Blume–Capel model on the honeycomb lattice, with J₁, J₂, J₃, h and D

The infinite honeycomb lattice consists of the integer points (x, y) with x − y not divisible by 3, with metric R² = x² + xy + y². Each site has a spin S = 0 or ±1, and H = Σ J SᵢSⱼ + Σ D Sᵢ² − Σ h Sᵢ, counting each pair once, with couplings labelled by symmetry class.

class | R² | example | pairs per site
1 | 1 | (1,0) to (0,1) | 3/2
2 | 3 | (2,0) to (0,1) | 3
3 | 4 | (−1,0) to (1,0) | 3/2

Bound the ground-state energy per site, E₀, for (J₁, J₂, J₃, h, D) = (4, 1, −1, 16, 5), (4, 1, −1, 7, 2), (3, 2, 1, 17, 5), (20, 8, 5, 107, 13), (6, 2, 2, 20, 1), (4, 3, 1, 1, 3) and (8, 5, 2, 44, 1).

With spatial averages M = ⟨S⟩, Q = ⟨S²⟩ and C = ⟨SᵢSⱼ⟩, the energy per site is E = (3/2)J₁C₁ + 3J₂C₂ + (3/2)J₃C₃ − hM + DQ. An inequality that holds in every state of a small cluster can be averaged over all the cluster's symmetry images. That makes it a linear constraint on these moments in any configuration, periodic or not. Below, a, b, c, … are the values on a cluster's sites, in order, and brackets give the classes of their pairs. Each step adds a constraint that the last optimum violates, and minimizes E again. The steps were picked from a wider search, with the final certificate known.

For (4, 1, −1, 16, 5), E = −16M + 5Q + 6C₁ + 3C₂ − (3/2)C₃. Term by term, E ≥ −53/2 at the moments (M, Q, C₁, C₂, C₃) = (1, 0, −1, −1, 1).
On the site a (1,0), the integer N = a has ⟨N⟩ = M and ⟨N²⟩ = Q, so N(N−1) ≥ 0 gives L₁ = −M + Q ≥ 0. It was −1 at the last optimum; now linear programming gives E ≥ −43/2 at (1, 1, −1, −1, 1).
On (1,0), (0,1) [in class 1], (a+b−1)(a+b−2) ≥ 0 gives L₂ = 1 − 3M + Q + C₁ ≥ 0. It was −2; now E ≥ −65/6 at (1/3, 1, −1, −1, 1).
On the sites of L₂, (a+b)(a+b−1) ≥ 0 gives L₃ = −M + Q + C₁ ≥ 0. It was −1/3; now E ≥ −21/2 at (1/2, 1, −1/2, −1, 1).
On (2,0), (0,1) [in class 2], (a+b−1)(a+b−2) ≥ 0 gives L₄ = 1 − 3M + Q + C₂ ≥ 0. It was −1/2; now E ≥ −9 at (1/2, 1, −1/2, −1/2, 1).
On the sites of L₂, −a − b + ab ≥ −1 in all 3² states, so L₅ = 1 − 2M + C₁ ≥ 0. It was −1/2; now E ≥ −31/4 at (1/4, 3/4, −1/2, −1, 1).
On (−1,0), (1,0) [in class 3], (a−b)(a−b−1) ≥ 0 gives L₆ = Q − C₃ ≥ 0. It was −1/4; now E ≥ −59/8 at (1/4, 3/4, −1/2, −1, 3/4).
On the centred triangle a (1,−1), b (1,0), c (2,0), d (0,1) [ab, bc, bd in class 1; ac, ad, cd in 2], N = a+b+c+d has ⟨N⟩ = 4M and ⟨N²⟩ = 4Q + 6C₁ + 6C₂, so (N−2)(N−3) ≥ 0 gives L₇ = 3 − 10M + 2Q + 3C₁ + 3C₂ ≥ 0. It was −5/2; now E ≥ −21/4 at (1/2, 1/2, 0, 1/3, 1/2).
On (−1,0), (1,0), (0,1) [bc in 1; ac in 2; ab in 3], (b+c−a)(b+c−a−1) ≥ 0 gives L₈ = −M + 3Q + 2C₁ − 2C₂ − 2C₃ ≥ 0. It was −2/3; now E ≥ −39/8 at (3/4, 3/4, 1/2, 1/2, 3/4).
The certificate is E + 39/8 = (3/16)L₁ + (3/4)L₅ + (3/8)L₆ + (11/8)L₇ + (9/16)L₈, in which no term is negative. From above, a search of periodic cells suggests S = 0 at (0,1), (2,1); otherwise S = +1, with periods (2,2), (−2,4) (8-site 2×2 cell). Per cell SᵢSⱼ sums to 6 over 12, 12 over 24 and 9 over 12 pairs, which matches the optimum, so E₀ = −39/8.
Relative to the ordering energy (a uniformly random configuration’s energy minus this one’s), 10/3 + 39/8 = 197/24, the gap went 263%, 203%, 73%, 69%, 50%, 35%, 30%, 4.6%, 0, and dropping one constraint reopens it to 1.1% (L₅), 0.42% (L₆), 30% (L₇) or 4.6% (L₈). Dropping just L₁ costs nothing. The simpler choice of S = +1 where x + y ≡ 0 mod 2; otherwise S = 0 (4-site cell) has moments (1/2, 1/2, 1/6, 1/6, 1/2), so the certificate's nonzero term is L₅ = 1/6, and it lies (3/4)·(1/6) = 1/8 above the lower bound.

For (4, 1, −1, 7, 2), E = −7M + 2Q + 6C₁ + 3C₂ − (3/2)C₃. With L₁ to L₈, E ≥ −39/5 at (−1/10, 1, −1, −1, 1).
On the sites of L₇, N = a+b+c+d has ⟨N⟩ = 4M and ⟨N²⟩ = 4Q + 6C₁ + 6C₂, so (N−1)(N−2) ≥ 0 gives L₉ = 1 − 6M + 2Q + 3C₁ + 3C₂ ≥ 0. It was −12/5; now E ≥ −53/10 at (−1/5, 1, −1, −2/5, 1).
On the rectangle a (0,−1), b (−1,0), c (1,0), d (0,1) [ab, cd in 1; ac, bd in 2; ad, bc in 3], N = a+b−c−d has ⟨N⟩ = 0 and ⟨N²⟩ = 4Q + 4C₁ − 4C₂ − 4C₃, so N(N−1) ≥ 0 gives L₁₀ = Q + C₁ − C₂ − C₃ ≥ 0. It was −3/5; now E ≥ −5 at (−1/2, 1, −1, −1, 1).
On the centred triangle a (1,−1), b (1,0), c (2,0), d (0,1), add these lines, whose means follow the arrows:
  −(a + b + c + d) → −4M
  ab + bc + bd → 3C₁
  ac + ad + cd → 3C₂
Over 3⁴ states the least sum is −2, so L₁₁ = 2 − 4M + 3C₁ + 3C₂ ≥ 0. It was −2; now E ≥ −3 at (1/2, 1, 0, 0, 1).
The certificate is E + 3 = (3/8)L₅ + (3/16)L₆ + (1/4)L₉ + (21/16)L₁₀ + (19/16)L₁₁. Take S = −1 at (0,1), (2,1); otherwise S = +1, with periods (2,2), (−2,4) (8-site 2×2 cell). Per cell SᵢSⱼ sums to 0 over 12, 0 over 24 and 12 over 12 pairs, which matches the optimum, so E₀ = −3.
Relative to the ordering energy, 4/3 + 3 = 13/3, the gap went 111%, 53%, 46%, 0, and dropping one constraint reopens it to 2.2% (L₉), 8.0% (L₁₀) or 46% (L₁₁). Dropping just L₅ or L₆ costs nothing. For general couplings the multipliers are (6h − 6J₁ − 12J₂ − 9J₃ − 6D)/8 on L₅, (12J₂ + 6h − 18J₁ − 33J₃ − 6D)/16 on L₆, (3J₃ + 2D)/4 on L₉, (18J₁ − 12J₂ + 9J₃ − 6h + 6D)/16 on L₁₀ and (6J₁ + 12J₂ − 9J₃ − 2h − 6D)/16 on L₁₁. Varying h alone, the proof holds for 13/2 ≤ h ≤ 21/2. Below 13/2 the structure is beaten by S = −1 at (0,1), (2,1); S = 0 at (3,1), (1,3); otherwise S = +1, with periods (2,2), (−2,4) (8-site 2×2 cell), with moments (1/4, 3/4, −1/6, −1/6, 3/4).

For (3, 2, 1, 17, 5), E = −17M + 5Q + (9/2)C₁ + 6C₂ + (3/2)C₃. With L₁ to L₁₁, E ≥ −6 at (1/2, 1/2, 1/3, 0, −1).
On the sites of L₆, (a+b)(a+b−1) ≥ 0 gives L₁₂ = −M + Q + C₃ ≥ 0. It was −1; now E ≥ −5 at (1/2, 1, 1/2, −1/2, −1/2).
On (2,0), (0,1), (1,2) [all pairs in class 2], (a+b+c−1)(a+b+c−2) ≥ 0 gives L₁₃ = 2 − 9M + 3Q + 6C₂ ≥ 0. It was −5/2; now E ≥ −35/8 at (1/2, 1, 1/12, −1/12, −1/2).
On a (1,0), b (2,0), c (0,1), d (2,1), e (0,2) [ab, ac, bd, ce in 1; ad, ae, bc, de in 2; be, cd in 3], N = a+b+c+d+e has ⟨N⟩ = 5M and ⟨N²⟩ = 5Q + 8C₁ + 8C₂ + 4C₃, so (N−2)(N−3) ≥ 0 gives L₁₄ = 6 − 25M + 5Q + 8C₁ + 8C₂ + 4C₃ ≥ 0. It was −7/2; now E ≥ −15/4 at (1/2, 1/2, 1/6, 1/6, 1/3).
The certificate is E + 15/4 = (11/8)L₁ + (1/4)L₇ + (1/4)L₉ + (1/4)L₁₃ + (3/8)L₁₄. Take S = +1 where 4x − y ≡ 1, 2, 4, 11 mod 12; otherwise S = 0 (8-site cell). Per cell SᵢSⱼ sums to 2 over 12, 4 over 24 and 4 over 12 pairs, which matches the optimum, so E₀ = −15/4.
Relative to the ordering energy, 10/3 + 15/4 = 85/12, the gap went 32%, 18%, 8.8%, 0, and dropping one constraint reopens it to 2.7% (L₁), 1.2% (L₇), 1.2% (L₉), 4.5% (L₁₃) or 8.8% (L₁₄). As C₂ = 1/6 − (1/2)L₁ − (1/4)L₇ + (1/4)L₉ + (1/6)L₁₃, any configuration within ε of E₀ has 1/6 − ε ≤ C₂ ≤ 1/6 + ε.

For (20, 8, 5, 107, 13), E = −107M + 13Q + 30C₁ + 24C₂ + (15/2)C₃. With L₁ to L₁₄, E ≥ −825/19 at (17/19, 1, 15/19, 13/19, −2/19).
On the sites of L₄, −a − b + ab ≥ −1 in all 3² states, so L₁₅ = 1 − 2M + C₂ ≥ 0. It was −2/19; now E ≥ −127/3 at (5/6, 5/6, 2/3, 2/3, 0).
On the regular hexagon a (1,0), b (2,0), c (0,1), d (2,1), e (0,2), f (1,2) [ab, ac, bd, ce, df, ef in 1; ad, ae, bc, bf, cf, de in 2; af, be, cd in 3], N = a+b+c+d+e+f has ⟨N⟩ = 6M and ⟨N²⟩ = 6Q + 12C₁ + 12C₂ + 6C₃, so (N−3)(N−4) ≥ 0 gives L₁₆ = 2 − 7M + Q + 2C₁ + 2C₂ + C₃ ≥ 0. It was −1/3; now E ≥ −40 at (1, 1, 1, 1, 0).
On the sites of L₁₆, N = a+b+c+d+e+f has ⟨N⟩ = 6M and ⟨N²⟩ = 6Q + 12C₁ + 12C₂ + 6C₃, so (N−4)(N−5) ≥ 0 gives L₁₇ = 10 − 27M + 3Q + 6C₁ + 6C₂ + 3C₃ ≥ 0. It was −2; now E ≥ −155/4 at (2/3, 5/6, 1/3, 1/3, 1/2).
The certificate is E + 155/4 = (27/4)L₅ + (11/4)L₇ + (3/4)L₁₅ + (3/2)L₁₆ + 2L₁₇. Take S = −1 at (0,1), (4,3); S = 0 at (0,−2), (2,−2), (3,−1), (−4,0), (−2,0), (5,0), (7,0), (3,1), (−3,2), (7,2), (1,3), (1,5); otherwise S = +1, with periods (8,−4), (2,8) (48-site cell). Per cell SᵢSⱼ sums to 24 over 72, 56 over 144 and 34 over 72 pairs, and the moments are (2/3, 3/4, 1/3, 7/18, 17/36), so −155/4 ≤ E₀ ≤ −929/24. The gap, (3/4)·(1/18) = 1/24, comes from L₁₅ = 1/18. The search did not close it.
Relative to the ordering energy, 26/3 + 929/24 = 379/8, the gap went 9.9%, 7.7%, 2.7%, 0.088%, and dropping one constraint widens it to 3.8% (L₅), 2.0% (L₇), 0.26% (L₁₅), 0.62% (L₁₆) or 2.7% (L₁₇). The simpler choice of S = 0 where x − y ≡ 1, 5 mod 9; otherwise S = +1 (6-site cell) has moments (2/3, 2/3, 1/3, 4/9, 4/9), so the certificate's nonzero term is L₁₅ = 1/9, and it lies (3/4)·(1/9) = 1/12 above the lower bound.

For (6, 2, 2, 20, 1), E = −20M + Q + 9C₁ + 6C₂ + 3C₃. With L₁ to L₁₇, E ≥ −294/31 at (5/31, 1, −21/31, 7/31, −26/31).
On a (1,0), b (2,0), c (0,1), d (0,2), add:
  −(a + b + c + d) → −4M
  ab + ac + cd → 3C₁
  ad + bc → 2C₂
  bd → C₃
Over 3⁴ states the least sum is −2, so L₁₈ = 2 − 4M + 3C₁ + 2C₂ + C₃ ≥ 0. It was −33/31; now E ≥ −41/5 at (2/5, 1, −1/5, 1/15, 1/15).
On the sites of L₁₆, N = a+b+c+d+e+f has ⟨N⟩ = 6M and ⟨N²⟩ = 6Q + 12C₁ + 12C₂ + 6C₃, so (N−2)(N−3) ≥ 0 gives L₁₉ = 1 − 5M + Q + 2C₁ + 2C₂ + C₃ ≥ 0. It was −1/5; now E ≥ −23/3 at (1/3, 1, −1/3, 1/9, 1/9).
The certificate is E + 23/3 = (8/3)L₅ + (1/3)L₁₈ + (8/3)L₁₉ + (5/3)(1 − Q). Take S = −1 at (2,0), (0,1); otherwise S = +1, with periods (3,0), (0,3) (6-site √3×√3 cell). Per cell SᵢSⱼ sums to −3 over 9, 6 over 18 and −3 over 9 pairs, and the moments are (1/3, 1, −1/3, 1/3, −1/3), so E₀ = −23/3.
Relative to the ordering energy, 2/3 + 23/3 = 25/3, the gap went 22%, 6.4%, 0, and dropping one constraint reopens it to 16% (L₅), 4.0% (L₁₈) or 6.4% (L₁₉). The simpler choice of S = +1 where x − y ≡ 1 mod 3; otherwise S = 0 (2-site cell) has moments (1/2, 1/2, 0, 1/2, 0), so the certificate's nonzero terms are L₁₈ = 1 and 1 − Q = 1/2, and it lies (1/3)·1 + (5/3)·(1/2) = 7/6 above the lower bound.

For (4, 3, 1, 1, 3), E = −M + 3Q + 6C₁ + 9C₂ + (3/2)C₃. With L₁ to L₁₉, E ≥ −31/2 at (−1, 0, −1, −1, −1).
On the sites of L₂, (a+b)(a+b+1) ≥ 0 gives L₂₀ = M + Q + C₁ ≥ 0. It was −2; now E ≥ −19/2 at (−2/5, 3/5, −1/5, −1, −1).
On the sites of L₁₃, ab + ac + bc ≥ −1 in all 3³ states, so L₂₁ = 1 + 3C₂ ≥ 0. It was −2; now E ≥ −29/6 at (−4/15, 11/15, −7/15, −1/3, −1).
On the sites of L₇, N = a+b+c+d has ⟨N⟩ = 4M and ⟨N²⟩ = 4Q + 6C₁ + 6C₂, so N(N−1) ≥ 0 gives L₂₂ = −2M + 2Q + 3C₁ + 3C₂ ≥ 0. It was −2/5; now E ≥ −47/10 at (−2/5, 1, −3/5, −1/3, −1).
On the sites of L₇, N = a+b+c+d has ⟨N⟩ = 4M and ⟨N²⟩ = 4Q + 6C₁ + 6C₂, so N(N+1) ≥ 0 gives L₂₃ = 2M + 2Q + 3C₁ + 3C₂ ≥ 0. It was −8/5; now E ≥ −3 at (−1/12, 11/12, −2/9, −1/3, −1).
On the sites of L₁₆, N = a+b+c+d+e+f has ⟨N⟩ = 6M and ⟨N²⟩ = 6Q + 12C₁ + 12C₂ + 6C₃, so N(N−1) ≥ 0 gives L₂₄ = −M + Q + 2C₁ + 2C₂ + C₃ ≥ 0. It was −10/9; now E ≥ −3/2 at (0, 1, −1/3, −1/3, 1/3).
The certificate is E + 3/2 = (1/4)L₁₁ + L₂₁ + (3/4)L₂₃ + (3/2)L₂₄. Take S = −1 where 4x − y ≡ 1, 2, 4, 11 mod 12; otherwise S = +1 (8-site cell). Per cell SᵢSⱼ sums to −4 over 12, −8 over 24 and 4 over 12 pairs, which matches the optimum, so E₀ = −3/2.
Relative to the ordering energy, 2 + 3/2 = 7/2, the gap went 400%, 229%, 95%, 91%, 43%, 0, and dropping one constraint reopens it to 52% (L₂₁), 29% (L₂₃) or 43% (L₂₄). Dropping just L₁₁ costs nothing. For general couplings the multipliers are (2J₁ − J₃ − 2D)/4 on L₁₁, (2J₂ − J₁)/2 on L₂₁, (h + 3D − 2J₁ − 2J₃)/4 on L₂₂, (2J₁ − J₃ − h − D)/4 on L₂₃ and 3J₃/2 on L₂₄. Varying h alone, the proof holds for 1 ≤ h ≤ 4.

For (8, 5, 2, 44, 1), E = −44M + Q + 12C₁ + 15C₂ + 3C₃. With L₁ to L₂₄, E ≥ −39/2 at (1/2, 1, 0, 0, 1/2).
On the regular hexagon a (1,0), b (2,0), c (0,1), d (2,1), e (0,2), f (1,2), add:
  −3(a + b + c + d + e + f) → −18M
  ab + ac + bd + ce + df + ef → 6C₁
  ad + ae + bc + bf + cf + de → 6C₂
  af + be + cd → 3C₃
Over 3⁶ states the least sum is −7, so L₂₅ = 7 − 18M + 6C₁ + 6C₂ + 3C₃ ≥ 0. It was −1/2; now E ≥ −19 at (1/2, 1, 0, 0, 2/3).
The certificate is E + 19 = (33/8)L₅ + (1/2)L₉ + (1/8)L₁₁ + (57/8)L₁₅ + L₂₅. Take S = −1 where 4x − y ≡ 1, 11 mod 12; otherwise S = +1 (8-site cell). Per cell SᵢSⱼ sums to 0 over 12, 0 over 24 and 8 over 12 pairs, which matches the optimum, so E₀ = −19.
Relative to the ordering energy, 2/3 + 19 = 59/3, the gap went 2.5%, 0, and dropping one constraint reopens it to 2.5% (L₁₅) or 2.5% (L₂₅). Dropping just L₅, L₉ or L₁₁ costs nothing. As Q = 1 − (3/8)L₅ + (1/2)L₉ − (3/8)L₁₁ − (3/8)L₁₅, and Q ≤ 1 always, any configuration within ε of E₀ has 1 − 3ε ≤ Q ≤ 1.

The searches whose results were kept took 3 s.